Energy bounds for the spin-½ XX chain with copper-mean bonds

An infinite chain has spins Sₙ of length ½ (ħ = 1). A bond of type A adds SˣₙSˣₙ₊₁ + SʸₙSʸₙ₊₁ to H, and one of type B adds 0.25 (SˣₙSˣₙ₊₁ + SʸₙSʸₙ₊₁). The letters are those of the infinite word that A → ABB, B → A generates. Bound the ground-state energy per site, e.

Bounds are rounded outwards (lower ones down, upper ones up). Gaps come from the printed bounds.

The word begins ABBAAABBABBABBAAABBAAABB. The letter counts transform by [[1, 1], [2, 0]], with leading eigenvalue 2, so A and B have frequencies 1/2 and 1/2. Counting longer words in the substituted ones gives theirs likewise. Share each term equally among the windows of three spins that hold it. H is the sum of the windows' operators, so e is at least the mean of their lowest levels.

bonds | frequency | operator | lowest level
AA | 1/4 | 0.5 (Sˣ₁Sˣ₂ + Sʸ₁Sʸ₂) + 0.5 (Sˣ₂Sˣ₃ + Sʸ₂Sʸ₃) | −√2/4 ≈ −0.3536
AB | 1/4 | 0.5 (Sˣ₁Sˣ₂ + Sʸ₁Sʸ₂) + 0.125 (Sˣ₂Sˣ₃ + Sʸ₂Sʸ₃) | −√17/16 ≈ −0.2577
BA | 1/4 | 0.125 (Sˣ₁Sˣ₂ + Sʸ₁Sʸ₂) + 0.5 (Sˣ₂Sˣ₃ + Sʸ₂Sʸ₃) | −√17/16 ≈ −0.2577
BB | 1/4 | 0.125 (Sˣ₁Sˣ₂ + Sʸ₁Sʸ₂) + 0.125 (Sˣ₂Sˣ₃ + Sʸ₂Sʸ₃) | −√2/16 ≈ −0.0884

So e ≥ −0.2394.

On four spins equal shares give −0.2429. Shares may depend on the word, if they still add up along the chain. These optimized and rounded ones do better:

bonds | frequency | operator | lowest level
AAA | 1/8 | 0.25 (Sˣ₁Sˣ₂ + Sʸ₁Sʸ₂) + 0.5 (Sˣ₂Sˣ₃ + Sʸ₂Sʸ₃) + 0.25 (Sˣ₃Sˣ₄ + Sʸ₃Sʸ₄) | −√2/4 ≈ −0.3536
AAB | 1/8 | 0.25 (Sˣ₁Sˣ₂ + Sʸ₁Sʸ₂) + 0.75 (Sˣ₂Sˣ₃ + Sʸ₂Sʸ₃) + 0.25 (Sˣ₃Sˣ₄ + Sʸ₃Sʸ₄) | −√13/8 ≈ −0.4507
ABB | 1/4 | 0 | 0
BAA | 1/8 | 0.25 (Sˣ₁Sˣ₂ + Sʸ₁Sʸ₂) + 0.75 (Sˣ₂Sˣ₃ + Sʸ₂Sʸ₃) + 0.25 (Sˣ₃Sˣ₄ + Sʸ₃Sʸ₄) | −√13/8 ≈ −0.4507
BAB | 1/8 | 0.25 (Sˣ₁Sˣ₂ + Sʸ₁Sʸ₂) + Sˣ₂Sˣ₃ + Sʸ₂Sʸ₃ + 0.25 (Sˣ₃Sˣ₄ + Sʸ₃Sʸ₄) | −√5/4 ≈ −0.5590
BBA | 1/4 | 0 | 0

So e ≥ −0.2268.

On five spins equal shares give −0.2306. These optimized and rounded ones do better:

bonds | frequency | operator | lowest level
AAAB | 1/8 | 0.25 (Sˣ₁Sˣ₂ + Sʸ₁Sʸ₂) + 0.5 (Sˣ₂Sˣ₃ + Sʸ₂Sʸ₃) + 0.75 (Sˣ₃Sˣ₄ + Sʸ₃Sʸ₄) + 0.25 (Sˣ₄Sˣ₅ + Sʸ₄Sʸ₅) | −(1 + √14)/8 ≈ −0.5927
AABB | 1/8 | 0 | 0
ABBA | 1/4 | 0 | 0
BAAA | 1/8 | 0.25 (Sˣ₁Sˣ₂ + Sʸ₁Sʸ₂) + 0.75 (Sˣ₂Sˣ₃ + Sʸ₂Sʸ₃) + 0.5 (Sˣ₃Sˣ₄ + Sʸ₃Sʸ₄) + 0.25 (Sˣ₄Sˣ₅ + Sʸ₄Sʸ₅) | −(1 + √14)/8 ≈ −0.5927
BABB | 1/8 | 0.5 (Sˣ₂Sˣ₃ + Sʸ₂Sʸ₃) + 0.25 (Sˣ₃Sˣ₄ + Sʸ₃Sʸ₄) | −√5/8 ≈ −0.2795
BBAA | 1/8 | 0 | 0
BBAB | 1/8 | 0.25 (Sˣ₂Sˣ₃ + Sʸ₂Sʸ₃) + 0.5 (Sˣ₃Sˣ₄ + Sʸ₃Sʸ₄) | −√5/8 ≈ −0.2795

So e ≥ −0.2181.

From above, cut the chain into blocks in symmetrized ground states, so that cut bonds average to zero. For example, open blocks have ground energies −0.500 for A, −0.125 for B, −1.118 for AAA, −0.800 for AAB, −0.637 for ABB and −0.559 for BAB. Optimized cuts give e ≤ −0.187 for blocks of up to 2 spins, −0.20689 for 4, −0.2109 for 6, −0.2118 for 8, −0.2122 for 10, −0.2127 for 12 and −0.2130 for 14. With up to six, the main blocks are BAAAB (38% of the spins), AAA (25%) and ABBAB (19%). After 10 substitutions A and B become blocks of 1365 and 683 spins that tile the chain with the frequencies of A and B. On them, matrix-product states of bond dimension 16 have energies of at most −293.32 and −146.66, so the mean energy over the mean length gives e ≤ −0.2148.

In the optimized lower bounds below, each window may pass to the next any operator on their common spins, which can beat the shares printed above. A gap is the distance to −0.2148, as a fraction of |e| ≈ 0.2148.

spins | words | equal shares | gap | optimized | gap | time
3 | 4 | −0.2394 | 11% | −0.2394 | 11% | 0.08 s
4 | 6 | −0.2429 | 13% | −0.2262 | 5.3% | 0.2 s
5 | 7 | −0.2306 | 7.4% | −0.2178 | 1.4% | 0.4 s
6 | 8 | −0.232 | 8.0% | −0.2177 | 1.4% | 1 s
7 | 10 | −0.2264 | 5.4% | −0.2168 | 0.93% | 10 s

Hence −0.2168 ≤ e ≤ −0.2148. The lower bound comes from the optimized windows of seven spins in this table, by a separate certificate that is not printed.